Moment hierarchy for the spin-1/2 XXZ model on the hexaboride net, J = (1, 1), Δ = 0.5

Spins 1/2 with Pauli matrices X, Y, Z sit on the infinite hexaboride net (octahedra joined into a cubic array). Its 3D cell has six sites (A1 to A6), and A3(1,0,0) is A3 shifted by (1,0,0) cells. Each cell's 15 bonds form two symmetry classes:
class 1, J₁ = 1: A1–A2, A1–A4, A1–A5, A1–A6, A2–A3, A2–A4, A2–A6, A3–A4, A3–A5, A3–A6, A4–A5, A5–A6 (making octahedra)
class 2, J₂ = 1: A1–A3(1,0,0), A2–A5(0,−1,0), A4–A6(0,0,1) (making dimers)
H = Σ J (XᵢXⱼ + YᵢYⱼ + Δ ZᵢZⱼ) counts each bond once, with Δ = 0.5. Bound the ground-state energy per site, e.

Bounds and proved ranges are rounded outwards (lower ends down, upper ends up). Gaps and percentages come from the printed numbers.

Let t₁, t₂ be the means of ⟨XX + YY⟩ over each class and z₁, z₂ those of ⟨ZZ⟩ over each class. Then e = 2t₁ + 0.5 t₂ + z₁ + 0.25 z₂. Averaged over spin rotations about z, a bond has ⟨XX⟩ = ⟨YY⟩ = t/2. One bond splits into blocks with ZZ = −1 and 1, with levels −2.5, 1.5, 0.5. Term by term, e ≥ −(5/2) × 2.5 = −6.2500.

Any state bounds e from above. These repeat a unit along the given cell vectors, perhaps with commuting or disjoint gates on top, so that interval arithmetic can evaluate them on the infinite lattice.
optimized unit | repeated by | e ≤
twelve unentangled spins | (1,1,0) (1,0,1) (0,1,1) | −1.5 + 10⁻⁶
twelve spins with 30 commuting gates exp(−iθSᶻSᶻ), one a bond, in local axes | (1,1,0) (1,0,1) (0,1,1) | −1.8044
one 12-site cluster | (1,1,0) (1,0,1) (0,1,1) | −1.7641
one 12-site cluster joined by three 4-site gates | (1,1,0) (1,0,1) (0,1,1) | −1.8616

The matrix ⟨P†Q⟩ over any list of operators is positive semidefinite in every state. A ground state averaged over symmetries keeps its energy, so entries can be equated under translations and 48 point operations, and many vanish or coincide by spin symmetries and time reversal. Optimizing over the remaining entries, or moments, is a semidefinite program, whose dual certificate is verified in interval arithmetic. The list is centred on A1, with 1 included, and reach is the sum of an operator's sites' distances from the centre, in bonds. For example, with A1, A2, A3(1,0,0), A4 as sites 0 to 3, the matrix's real part includes
P \ Q | X₀ | X₁ | X₂ | iZ₀Y₂ | iZ₀Y₃
X₀ | 1 | (1/2)t₁ | (1/2)t₂ | (1/2)t₂ | (1/2)t₁
X₁ | (1/2)t₁ | 1 | ⟨X₁X₂⟩ | 0 | 0
X₂ | (1/2)t₂ | ⟨X₁X₂⟩ | 1 | −z₂ | 0
iZ₀Y₂ | (1/2)t₂ | 0 | −z₂ | 1 | ⟨X₁X₂⟩
iZ₀Y₃ | (1/2)t₁ | 0 | 0 | ⟨X₁X₂⟩ | 1

rung | operators added (how many) | moments | e ≥ | relative gap to −1.8616 | uncertified t₁, t₂, z₁, z₂ | seconds
1 | X, Y, Z to reach 1 (18); H's own bond strings to reach 1 (15) | 8 | −2.4500 | 32% | −0.72, −1.34, −0.23, −0.44 | <0.1
2 | X, Y, Z to reach 3 (111); H's own bond strings to reach 5 (150) | 382 | −2.4110 | 30% | −0.64, −1.38, −0.28, −0.63 | 0.3
3 | other Pauli strings on bonds to reach 4 (150) | 506 | −2.1521 | 16% | −0.60, −1.26, −0.21, −0.45 | 0.5
4 | products of spins two steps apart to reach 3 (207) | 1151 | −2.1075 | 13% | −0.59, −1.25, −0.20, −0.44 | 2
5 | three-spin products to reach 2 (270) | 1334 | −2.0613 | 11% | −0.55, −1.25, −0.21, −0.47 | 3
6 | H's own bond strings to reach 6 (198); other Pauli strings on bonds to reach 6 (396); three-spin products to reach 4 (1080) | 3735 | −2.0153 | 8.3% | −0.54, −1.22, −0.20, −0.45 | 36
Three-spin products live on connected triples.

Starting from rung 5's −2.0613, each group of operators is either dropped or extended by one shell, and the extensions' gains were used to choose rung 6:
operators | e ≥ if dropped | next reach (how many) | moments | e ≥ if extended
X, Y, Z | −2.0787 | 4 (222) | 1903 | −2.0583
H's own bond strings | −2.0661 | 6 (198) | 1457 | −2.0595
other Pauli strings on bonds | −2.0768 | 5 (300) | 1788 | −2.0436
products of spins two steps apart | −2.0887 | 4 (486) | 2535 | −2.0526
three-spin products | −2.1075 | 3 (702) | 1936 | −2.0307
Dropping three-spin products costs most, 0.0462 or 23% of that rung's gap. Of the extensions that were run, that of three-spin products gains most, 0.0306 or 15% of that rung's gap. Adding other Pauli strings on bonds gained 0.2589 at first, but only 0.0155 of that is lost by dropping them now.

Rung 6 raises the −6.2500 found by hand to −2.0153, with a separate certificate that isn't printed. So −2.0153 ≤ e ≤ −1.8616, which is 0.3616 to 0.5153 below the unentangled state's −1.5. Diagonalizing 12 sites with periods (1,1,0) (1,0,1) (0,1,1) gives an uncertified −2.0626, which the lower bound rules out for the infinite lattice. Minimizing and maximizing a mean under rung 5 and e ≤ −1.8616 bounds it too.
symmetry-averaged mean | rung 6, uncertified | best trial state | proved range
t₁ | −0.544 | −0.527 | −0.655 to −0.326
t₂ | −1.224 | −1.097 | −1.762 to −0.386
z₁ | −0.202 | −0.179 | not run
z₂ | −0.452 | −0.323 | −0.839 to 0.068
XX on A1–A3 (2 steps) | 0.349 | not run | 0.032 to 0.618
XX on A1–A2(1,0,0) (2 steps) | 0.178 | not run | −0.001 to 0.269
XX on A1–A2(1,1,0) (3 steps) | −0.186 | not run | −0.333 to 0.347
XX on A1–A1(1,0,0) (3 steps) | −0.326 | not run | not run
XX on A1–A3(1,1,0) (4 steps) | 0.090 | not run | not run

At other values of Δ, rung 5 and a state with commuting gates, its repeating unit and angles chosen afresh for each row, give these bounds, beside the rung's uncertified means:
Δ | e ≥ | e ≤ | relative gap | t₁ | t₂ | z₁ | z₂ | XX on A1–A3
−0.1 | −1.7216 | −1.5890 | 8.3% | −0.54 | −1.39 | −0.12 | −0.44 | 0.41
0.1 | −1.8218 | −1.6510 | 10% | −0.55 | −1.35 | −0.16 | −0.44 | 0.39
0.3 | −1.9352 | −1.7237 | 12% | −0.55 | −1.30 | −0.19 | −0.45 | 0.37
0.7 | −2.1998 | −1.8911 | 16% | −0.55 | −1.20 | −0.23 | −0.50 | 0.33
0.9 | −2.3500 | −1.9826 | 19% | −0.54 | −1.15 | −0.26 | −0.54 | 0.31
1.3 | −2.6842 | −2.2741 | 18% | −0.50 | −1.07 | −0.29 | −0.63 | 0.26